Three strictly correlated electrons in a dot of 14 squares

In the continuous plane, the density ρ is constant on unit squares, listed with their lowest corners: A (0,0) 0.3, B (1,0) 0.3, C (2,0) 0.3, D (3,0) 0.2, E (0,1) 0.2, F (1,1) 0.2, G (2,1) 0.2, H (0,2) 0.1, J (1,2) 0.1, K (2,2) 0.3, L (3,2) 0.1, M (1,3) 0.1, P (2,3) 0.3, Q (1,4) 0.3. Pairs at distance d repel with w = 1/d. V is the least mean repulsion of any plan, a joint distribution of the 3 positions with density ρ.

Bounds on V are rounded outwards (lower ones down, upper ones up). Gaps come from the printed numbers.

With ∫rρ = (5.6, 5.7) and ∫r²ρ = 29.80, the mean d² of a pair is at most (29.80 − 63.85/3) ≈ 8.52, which would need a fixed centre of mass. As w is falling and convex in d², V ≥ 1.027.

A plan on cell centres becomes a continuous one, with the same distances, when all particles slide together across their cells. This one gives V ≤ 1.195:
probability | cells | d² | repulsion, rounded
0.1 | ACK | 4, 8, 4 | 0.500 + 0.354 + 0.500 = 1.354
0.1 | AGM | 5, 10, 5 | 0.447 + 0.316 + 0.447 = 1.210
0.1 | AGQ | 5, 17, 10 | 0.447 + 0.243 + 0.316 = 1.006
0.1 | BHK | 5, 5, 4 | 0.447 + 0.447 + 0.500 = 1.394
0.1 | BJL | 4, 8, 4 | 0.500 + 0.354 + 0.500 = 1.354
0.1 | BKQ | 5, 16, 5 | 0.447 + 0.250 + 0.447 = 1.144
0.2 | CEP | 5, 9, 8 | 0.447 + 0.333 + 0.354 = 1.134
0.1 | DFP | 5, 10, 5 | 0.447 + 0.316 + 0.447 = 1.210
0.1 | DFQ | 5, 20, 9 | 0.447 + 0.224 + 0.333 = 1.004

For a lower bound, take any plan and round each coordinate up or down at random, independently and without bias, to a mesh of spacing h. That adds a variance of h²/6 on average, so if w″ ≤ κ the repulsion rises by at most κh²/6 for each pair and axis, or κh² in all. Lowering 1/d to (3c² − d²)/(2c³) for d < c makes κ = 2/c³. Whatever the plan, each cell's weight goes equally to its corners, giving node occupations m. So for any potential u on the nodes, the rounded plan costs at least the mesh bound, Σmu + min(repulsion − Σu), minimized over all their configurations. For h = 1 and c = 2.7, with an optimal u rounded:
y = 0, x = 0, 1, 2, 3, 4: m = 0.075, 0.15, 0.15, 0.125, 0.05; u = 0.116, 0.232, 0.265, 0.205, 0.082
y = 1, x = 0, 1, 2, 3, 4: m = 0.125, 0.25, 0.25, 0.175, 0.05; u = 0.21, 0.369, 0.41, 0.334, 0.175
y = 2, x = 0, 1, 2, 3, 4: m = 0.075, 0.15, 0.2, 0.15, 0.025; u = 0.211, 0.398, 0.468, 0.366, 0.178
y = 3, x = 0, 1, 2, 3, 4: m = 0.025, 0.075, 0.2, 0.175, 0.025; u = 0.152, 0.306, 0.36, 0.299, 0.145
y = 4, x = 1, 2, 3: m = 0.1, 0.175, 0.075; u = 0.147, 0.172, 0.134
y = 5, x = 1, 2: m = 0.075, 0.075; u = 0, 0.025
Rounded down, Σmu is 0.8410 and the minimum is 0.2104, with particles at (2, 1), (2, 2) and (2, 5).

Finer meshes, with upper bounds from sliding plans across cells of side h (the best of which stands for V in gap/V), give
h | nodes | c | mesh bound | κh², rounded up | V ≥ | V ≤ | gap/V | time
1 | 25 | 2.7 | 1.051 | 0.102 | 0.949 | 1.195 | 22% | 0.03 s
1/2 | 77 | 2.4 | 1.102 | 0.037 | 1.065 | 1.154 | 7.8% | 0.1 s
1/3 | 157 | 2.3 | 1.115 | 0.019 | 1.096 | 1.146 | 4.4% | 0.6 s
1/4 | 265 | 2.2 | 1.123 | 0.012 | 1.111 | 1.143 | 2.8% | 3 s

Averages over the finest plan (uncertified):
one electron in | the others' centre | nearest neighbour
A, around (0.5, 0.5) | (2.3, 2.4) | 2.3
B, around (1.5, 0.5) | (2.0, 3.0) | 2.2
C, around (2.5, 0.5) | (1.6, 2.4) | 2.3
D, around (3.5, 0.5) | (1.5, 2.2) | 2.4
E, around (0.5, 1.5) | (2.6, 1.8) | 2.3
F, around (1.5, 1.5) | (2.4, 2.1) | 2.2
G, around (2.5, 1.5) | (1.2, 2.2) | 2.2
H, around (0.5, 2.5) | (2.5, 1.6) | 2.4
J, around (1.5, 2.5) | (2.2, 1.3) | 2.2
K, around (2.5, 2.5) | (1.5, 1.6) | 2.2
L, around (3.5, 2.5) | (1.4, 1.7) | 2.4
M, around (1.5, 3.5) | (2.4, 1.0) | 2.5
P, around (2.5, 3.5) | (1.5, 1.0) | 2.5
Q, around (1.5, 4.5) | (1.9, 1.2) | 2.8